A wire network of seven cells at flux 1/10 per square

· 1 2 ·
3 4 5 ·
3 3 6 7

Equal digits mark the unit squares of one cell, and thin wires follow the cells' outlines. With f = 1/10 flux quanta per square, bound the lowest eigenvalue λ of (−i d/ds − a)², where a is the vector potential along a wire and junctions are Kirchhoff. In a superconductor, λ sets the Little–Parks shift of Tc.

Bounds are rounded outwards (lower ones down, upper ones up). Percentages come from the printed bounds.

From the picture's lower left corner, the junctions are at A(2, 3), B(1, 2), C(2, 2), D(3, 2), E(2, 1), F(3, 1), G(2, 0), H(3, 0). A ring of length P whose flux is δ from an integer costs at least (2πδ/P)². Share out each wire's kinetic energy among rings:

cells enclosed | wires | P | flux | level | share | share×level ≥
7 | FH FH′ | 4 | 1/10 | π²/400 | 2/5 | 0.0098
1, 2, 4 | AB AD BE CD CE | 8 | 3/10 | 9π²/1600 | 1/5 | 0.0111
1, 3, 4 | AB AC BG CE EG | 10 | 1/2 | π²/100 | 1/10 | 0.0098
3, 4, 5 | BC BG CD DF EF EG | 10 | 1/2 | π²/100 | 1/5 | 0.0197
3, 4, 6 | BC BG CE EF FH GH | 10 | 1/2 | π²/100 | 3/10 | 0.0296
1, 2, 4, 5 | AB AD BE DF EF | 8 | 2/5 | π²/100 | 1/10 | 0.0098
1, 2, 4, 5, 6 | AB AD BE DF EG FH GH | 10 | 1/2 | π²/100 | 1/10 | 0.0098
1, 4, 5, 6, 7 | AB AC BE CD DF EG FH′ GH | 12 | 1/2 | π²/144 | 3/10 | 0.0205
2, 4, 5, 6, 7 | AC AD BC BE DF EG FH′ GH | 12 | 1/2 | π²/144 | 3/10 | 0.0205

No wire's shares may exceed 1 in all, and each wire collects share×level from every ring through it. The phase θ is for later.

wire | cells beside it | ℓ | θ = 2πf∫x dy | share used | cost per probability
AB | 1 | 2 | −π/5 | 4/5 | 0.0111 + 0.0098 + 0.0098 + 0.0098 + 0.0205 = 0.0610
AC | 1, 2 | 1 | −2π/5 | 7/10 | 0.0098 + 0.0205 + 0.0205 = 0.0508
AD | 2 | 2 | −3π/5 | 7/10 | 0.0111 + 0.0098 + 0.0098 + 0.0205 = 0.0512
BC | 1, 4 | 1 | 0 | 4/5 | 0.0197 + 0.0296 + 0.0205 = 0.0698
BE | 3, 4 | 2 | −π/5 | 1 | 0.0111 + 0.0098 + 0.0098 + 0.0205 + 0.0205 = 0.0717
BG | 3 | 5 | 0 | 3/5 | 0.0098 + 0.0197 + 0.0296 = 0.0591
CD | 2, 5 | 1 | 0 | 7/10 | 0.0111 + 0.0197 + 0.0205 = 0.0513
CE | 4, 5 | 1 | −2π/5 | 3/5 | 0.0111 + 0.0098 + 0.0296 = 0.0505
DF | 5 | 1 | −3π/5 | 1 | 0.0197 + 0.0098 + 0.0098 + 0.0205 + 0.0205 = 0.0803
EF | 5, 6 | 1 | 0 | 3/5 | 0.0197 + 0.0296 + 0.0098 = 0.0591
EG | 3, 6 | 1 | −2π/5 | 1 | 0.0098 + 0.0197 + 0.0098 + 0.0205 + 0.0205 = 0.0803
FH | 6, 7 | 1 | −3π/5 | 4/5 | 0.0098 + 0.0296 + 0.0098 = 0.0492
FH′ | 7 | 3 | −4π/5 | 1 | 0.0098 + 0.0205 + 0.0205 = 0.0508
GH | 6 | 1 | 0 | 1 | 0.0296 + 0.0098 + 0.0205 + 0.0205 = 0.0804

The cheapest wire bounds the whole, so λ ≥ 0.0492, set by FH. From above, London's trial state has constant modulus. If its phase winds (0, 0, 0, 0, 0, 0, 0) times around the cells, its loop currents 2πj obey Kirchhoff's equations, with lengths as resistances and winding − flux as the source:

4j₁ − j₂ − j₄ = −1/10
−j₁ + 4j₂ − j₅ = −1/10
8j₃ − 2j₄ − j₆ = −3/10
−j₁ − 2j₃ + 4j₄ − j₅ = −1/10
−j₂ − j₄ + 4j₅ − j₆ = −1/10
−j₃ − j₅ + 4j₆ − j₇ = −1/10
−j₆ + 4j₇ = −1/10

Thus j ≈ (−0.06499, −0.06216, −0.07128, −0.09780, −0.08365, −0.07465, −0.04366), and Σj×(right side) ≈ 0.06408. Times 4π², over the total length 23, this gives λ ≤ 0.1100. The windings (0, 0, 1, 0, 0, 0, 0) give the next-lowest value, 0.1319.

Solving on each wire gives an exact count. The levels below k² number Σ⌊kℓ/π⌋ plus the negative pivots of the Hermitian matrix with diagonal Σ cot kℓ and off-diagonals −Σexp(iθ)/sin kℓ.

Here every kℓ is below π, so only the pivots count.

k | pivots, A to H | count
0.3112 | 5.90, 5.41, 7.56, 4.63, 6.44, 4.86, 4.31, 0.0017 | 0
0.3113 | 5.89, 5.41, 7.56, 4.63, 6.43, 4.86, 4.31, −0.0020 | 1

The count gives 0.096845 ≤ λ ≤ 0.096908. The rings reach 51% of that upper bound, and London's exceeds it by 14%.

The three methods at this and other fields:

flux f | rings' bound, best shares | λ | London's bound | windings
1/12 | 0.0456 | 0.0714 to 0.0715 | 0.0764 | (0, 0, 0, 0, 0, 0, 0)
1/10 | 0.0505 | 0.096845 to 0.096908 | 0.110 | (0, 0, 0, 0, 0, 0, 0)
1/6 | 0.0865 | 0.145 to 0.146 | 0.165 | (0, 0, 1, 0, 0, 0, 0)
1/4 | 0.0907 | 0.174 to 0.175 | 0.328 | (0, 0, 1, 0, 1, 0, 0)
1/3 | 0.0636 | 0.195 to 0.196 | 0.419 | (0, 0, 1, 0, 1, 0, 0)
5/12 | 0.0885 | 0.213 to 0.214 | 0.486 | (0, 1, 1, 1, 0, 1, 0)
1/2 | 0.143 | 0.220 to 0.221 | 0.451 | (0, 1, 1, 1, 0, 1, 0)